Barta bounds for the 4fφ level of PO²²⁺ at R = 0.3

An electron in ℝ³ has H = −½Δ − 15/r_A − 8/r_B in atomic units, with A and B fixed 0.3 apart. With ξ = (r_A+r_B)/0.3 and η = (r_B−r_A)/0.3, 4fφ is ρ³e^(3iφ)f(ξ)g(η), in cylindrical ρ and φ, where f has no node and g has no node. We enclose its energy E without any integral.

Bounds are rounded outwards (lower ones down, upper ones up). Gaps come from the printed bounds.

The atomic ψ = ρ³e^(3iφ)exp(−(15/4)r_A) has Hψ/ψ = −225/32 − 8/r_B, which has no floor. With both cusps, ρ³e^(3iφ)exp(−(15/4)r_A − 2r_B) has Hψ/ψ = −289/32 − (15/2)cos θ, where AB subtends θ at the electron, so −529/32 ≤ E ≤ −49/32.

For E = −(200/9)p², 2r_Ar_B(H−E) acts on fg as the sum of
X = −(ξ²−1)∂² − 8ξ∂ + p²(ξ²−1) − 6.9ξ and Y = −(1−η²)∂² + 8η∂ + p²(1−η²) − 2.1η.
X's lowest eigenvalue α and Y's lowest β grow with p and cancel at 4fφ, so α + β ≥ 0 at some p proves E ≥ −(200/9)p². By Barta's inequality they lie within the ranges of Xf/f and Yg/g for positive trial functions.

From below, take p = 0.848, t = (ξ−1)/(ξ+1) in [0,1), and f = (ξ+1)^(0.07) e^(−0.848ξ)h(t). Then Xf/f has the term (1.696×4.07 − 6.9)ξ ≥ 0.00272, and the rest is −0.3987 − 0.2149t − [t(1−t)²h″ + (4 − 5.252t − 2.14t²)h′]/h. Put h = exp(∫v dt) with v = 0.03. That makes the rest
−0.5187 − 0.0582t + 0.066t² − 0.0009t³,
whose turning and end values are −0.5187 at t = 0, −0.5316 at 0.45 and −0.5119 at 1. Adding the ξ term's 0.00272, α ≥ −0.529.
Put g = exp(∫v dη) with v = 0.27 + 0.08η. Then Yg/g = 0.7191 − 2.1η − 0.7191η² − (1−η²)(0.1529 + 0.0432η + 0.0064η²) + 8η(0.27 + 0.08η)
= 0.5662 + 0.0168η + 0.0674η² + 0.0432η³ + 0.0064η⁴,
whose turning and end values are 0.5800 at η = −1, 0.5651 at −0.14 and 0.7000 at 1. So β ≥ 0.565, α + β ≥ 0.036, and E ≥ −(200/9)(0.848)² ≥ −15.981. Here and below, coefficients are shown rounded, but each step and value uses the exact ones.

From above, take p = 0.843, and f = (ξ+1)^(0.09) e^(−0.843ξ)h(t). Then Xf/f has the term (1.686×4.09 − 6.9)ξ ≤ −0.00426, and the rest is −0.5117 − 0.2781t − [t(1−t)²h″ + (4 − 5.192t − 2.18t²)h′]/h. Put h = exp(∫v dt) with v = 0.04. That makes the rest
−0.6717 − 0.0720t + 0.0904t² − 0.0016t³,
whose turning and end values are −0.6717 at t = 0, −0.6862 at 0.40 and −0.6550 at 1. Adding the ξ term's −0.00426, α ≤ −0.659.
Put g = exp(∫v dη) with v = 0.27 + 0.07η. Then Yg/g = 0.7106 − 2.1η − 0.7106η² − (1−η²)(0.1429 + 0.0378η + 0.0049η²) + 8η(0.27 + 0.07η)
= 0.5677 + 0.0222η − 0.0126η² + 0.0378η³ + 0.0049η⁴,
which runs from 0.5000 at η = −1 to 0.6200 at 1. So β ≤ 0.620, α + β ≤ −0.039, and E ≤ −(200/9)(0.843)² ≤ −15.79.

At p = 0.848, α's floor −0.529 becomes −0.62 without the coefficient 0.03. At p = 0.848, β's floor 0.565 becomes −1.46 without the coefficient 0.27 and −0.06 without the coefficient 0.08. Without (ξ+1)^(0.07), Xf/f would fall like −0.116ξ and give no bound.

Tuning p and the polynomials in the two exponents, of the listed degrees in t and η, gives these bounds on E. It starts from a fit to the finite-difference results below. The slack is how far the floors lie under α and β at the true p.
degrees | lower | upper | gap/(−E) | slack under α, β | time
0, 0 | −20.0 | −13.8 | 39% | 0.09, 3 | 2 ms
0, 1 | −16.54 | −15.64 | 5.7% | 0.09, 0.6 | 20 ms
1, 2 | −15.927 | −15.902 | 0.16% | 0.0008, 0.004 | 50 ms
1, 3 | −15.923 | −15.905 | 0.11% | 0.0008, 5×10⁻⁵ | 50 ms
2, 4 | −15.92183 | −15.92169 | 0.00088% | 5×10⁻⁵, 1×10⁻⁵ | 60 ms
3, 6 | −15.9217706 | −15.9217683 | 1.4×10⁻⁵% | <10⁻⁶, <10⁻⁶ | 70 ms

Finite differences, uncertified, give E ≈ −15.9218 and α = −β ≈ −0.5736. At degree 2, the best Yg/g touches its floor at −1.00 (weight 0.09) and 0.17 (weight 0.91), the weights being the Lagrange multipliers of the search for the highest floor. As a distribution these have ⟨η⟩ = 0.06 and ⟨η²⟩ = 0.12, against the true 0.06 and 0.11.